Contact forces on a line: energy bounds for AABBC with masses 4 : 2 : 1

Particles on a continuous line, at zero total momentum, have H = Σpᵢ²/2mᵢ − Σgᵢⱼ δ(xᵢ − xⱼ), with ħ = 1, masses m_A = 4, m_B = 2 and m_C = 1, and couplings g_AA = 1, g_AB = 3, g_AC = 2, g_BB = 0 and g_BC = 0. Like particles are bosons. Bound the bottom E of the spectrum of AABBC, and test its stability.

Bounds given as decimals are rounded outwards (lower ones down, upper ones up), and decimal values of ε down. Percentages come from the printed numbers.

Pairs. If the kinetic energy is shared out as Σaᵢⱼpᵢⱼ², with pᵢⱼ conjugate to xᵢ − xⱼ, each attractive pair contributes at least −g²/4a. With μ the reduced mass, the naive a = 1/(8μ) drops the pairs' overall motion, and Hall and Post's a = (mᵢ + mⱼ)/(2μΣm) does not. Their optimized version also mixes spectators' momenta into each pᵢⱼ (particles are numbered alphabetically). Percentages are gaps to the best upper bound, relative to its size.
The attractive pairs AA, AB and AC get a = (1/16, 3/32, 5/32) and E ≥ −4 + 4 × (−24) + 2 × (−32/5) = −564/5 (179%), or a = (2/13, 9/52, 25/104) and E ≥ −13/8 + 4 × (−13) + 2 × (−104/25) ≥ −61.95 (53%). With p₁₂ = (p₁ − p₂)/2, p₁₃ = (p₁ − p₃)/2 + (20/229)p₂ + (49/229)p₄ + (43/229)p₅ and p₁₅ = (p₁ − p₅)/2 + (317/823)p₂ + (340/823)(p₃ + p₄), the shares can be a = (0.074868, 0.24510, 0.31003), rounded down, and E ≥ −46.51 (15%).

Orderings. Cut space into the orderings of the particles, and split each contact's g into shares y and y′ for the two orderings that meet there. In one ordering, give the particles numbers u that step up by y from left to right. Completing the squares |∂ᵢΨ + 2mᵢuᵢΨ|², with Σmu shifted to 0, absorbs those shares and leaves the energy ε = −2[Σmu² − (Σmu)²/Σm], so E ≥ min ε. One choice is y = g/2. Another is Barta's, 2mᵢuᵢ = −∂ᵢ ln ψ for ψ = exp(−Σκᵢⱼ|xᵢ − xⱼ|) with κ = μg, and then ε is ψ's local energy. Mirror images are counted together.
Here κ = 2 (AA), 4 (AB), 8/5 (AC), 0 (BB) and 0 (BC).
ordering | ε for y = g/2 | 2mu from ψ | its ε
AABBC | −258/13 | −58/5, −38/5, 8, 8, 16/5 | −1529/25
AABCB | −258/13 | −58/5, −38/5, 8, 16/5, 8 | −1529/25
AACBB | −138/13 | −58/5, −38/5, 16/5, 8, 8 | −1529/25
ABABC | −1008/13 | −58/5, 0, 2/5, 8, 16/5 | −949/25
ABACB | −843/13 | −58/5, 0, 2/5, 16/5, 8 | −949/25
ABBAC | −618/13 | −58/5, 0, 0, 42/5, 16/5 | −769/25
ABBCA | −330/13 | −58/5, 0, 0, 0, 58/5 | −841/25
ABCAB | −645/13 | −58/5, 0, 0, 18/5, 8 | −861/25
ABCBA | −36 | −58/5, 0, 0, 0, 58/5 | −841/25
ACABB | −658/13 | −58/5, 0, −22/5, 8, 8 | −1281/25
ACBAB | −678/13 | −58/5, 0, 0, 18/5, 8 | −861/25
BAABC | −405/13 | −8, −18/5, 2/5, 8, 16/5 | −969/25
BAACB | −294/13 | −8, −18/5, 2/5, 16/5, 8 | −969/25
BABAC | −1074/13 | −8, −18/5, 0, 42/5, 16/5 | −789/25
BACAB | −66 | −8, −18/5, 0, 18/5, 8 | −881/25
BBAAC | −306/13 | −8, −8, 22/5, 42/5, 16/5 | −1209/25
Halving is limited by BABAC, where u = (0, 3/2, 3, 9/2, 11/2) and E ≥ −2[553/4 − (71/2)²/13] = −1074/13 (105%). Barta's choice is limited by AABBC, and gives E ≥ −1529/25 (51%).

Best shares. Maximizing min ε, with y + y′ ≥ g at each contact, is a convex problem, whose solution is rounded here. The last column compares its multipliers with the orderings' probabilities in the best one-term trial state, each rounded so that they add up to 1.
ordering | y | ε | probability
AABBC | 0.5, 2.341, 0, −0.273 | −40.71 | 0.091 / 0.069
AABCB | 0.5, 2.322, −0.242, 0.273 | −40.69 | 0.037 / 0.028
AACBB | 0.5, 2.094, 0.242, 0 | −40.73 | 0.027 / 0.021
ABABC | 1.24, 0.659, 1.587, −0.333 | −40.72 | 0.104 / 0.103
ABACB | 1.206, 0.678, 1.268, 0.333 | −40.70 | 0.043 / 0.042
ABBAC | 1.502, 0, 1.413, 0.462 | −40.70 | 0.082 / 0.095
ABBCA | 1.661, 0, −0.01, 1.538 | −40.71 | 0.023 / 0.026
ABCAB | 1.415, 0.089, 0.732, 1.416 | −40.71 | 0.035 / 0.038
ABCBA | 1.584, 0.01, 0.01, 1.584 | −40.66 | 0.011 / 0.013
ACABB | 1.213, −0.094, 2.024, 0 | −40.69 | 0.036 / 0.031
ACBAB | 1.386, −0.089, 0.976, 1.339 | −40.72 | 0.036 / 0.038
BAABC | 1.76, 0.5, 1.876, −0.388 | −40.69 | 0.149 / 0.153
BAACB | 1.794, 0.5, 1.462, 0.388 | −40.71 | 0.060 / 0.062
BABAC | 1.498, 0.753, 1.124, 0.614 | −40.71 | 0.123 / 0.140
BACAB | 1.585, 0.538, 0.538, 1.585 | −40.69 | 0.026 / 0.029
BBAAC | 0, 2.247, 0.5, 0.787 | −40.71 | 0.117 / 0.112
So E ≥ −40.73, and with six decimals in y, E ≥ −40.70 (0.82%, 0.1 s).

Upper bounds. The state exp(−Σ c × gap between neighbours) is continuous if each rate c depends only on the two groups that the gap separates, and an ordering then has weight Π1/c, as does its mirror image.
Barta's ψ has c = 58/5 (A|ABBC), 8 (B|AABC), 16/5 (C|AABB), 96/5 (AA|BBC), 58/5 (AB|ABC), 58/5 (AC|ABB), 16 (BB|AAC) and 56/5 (BC|AAB), and the weighted mean of its ε gives E ≤ −39.87. Rates (12, 8.1, 3.3, 18, 12, 12, 15, 11) give −40.13, and a sum of six such terms gives −40.37 (8.9 s).

Result. The same method bounds the fragments, whose energies are the break-up thresholds. For the whole cluster, −40.70 ≤ E ≤ −40.37. The thresholds obey E(AABB) ≥ −34.84, E(AABC) ≥ −22.35, E(AAB) + E(BC) ≥ −16.84 and E(ABBC) ≥ −14.10, and the rest are no lower than the last, so AABBC is stable by at least 5.5.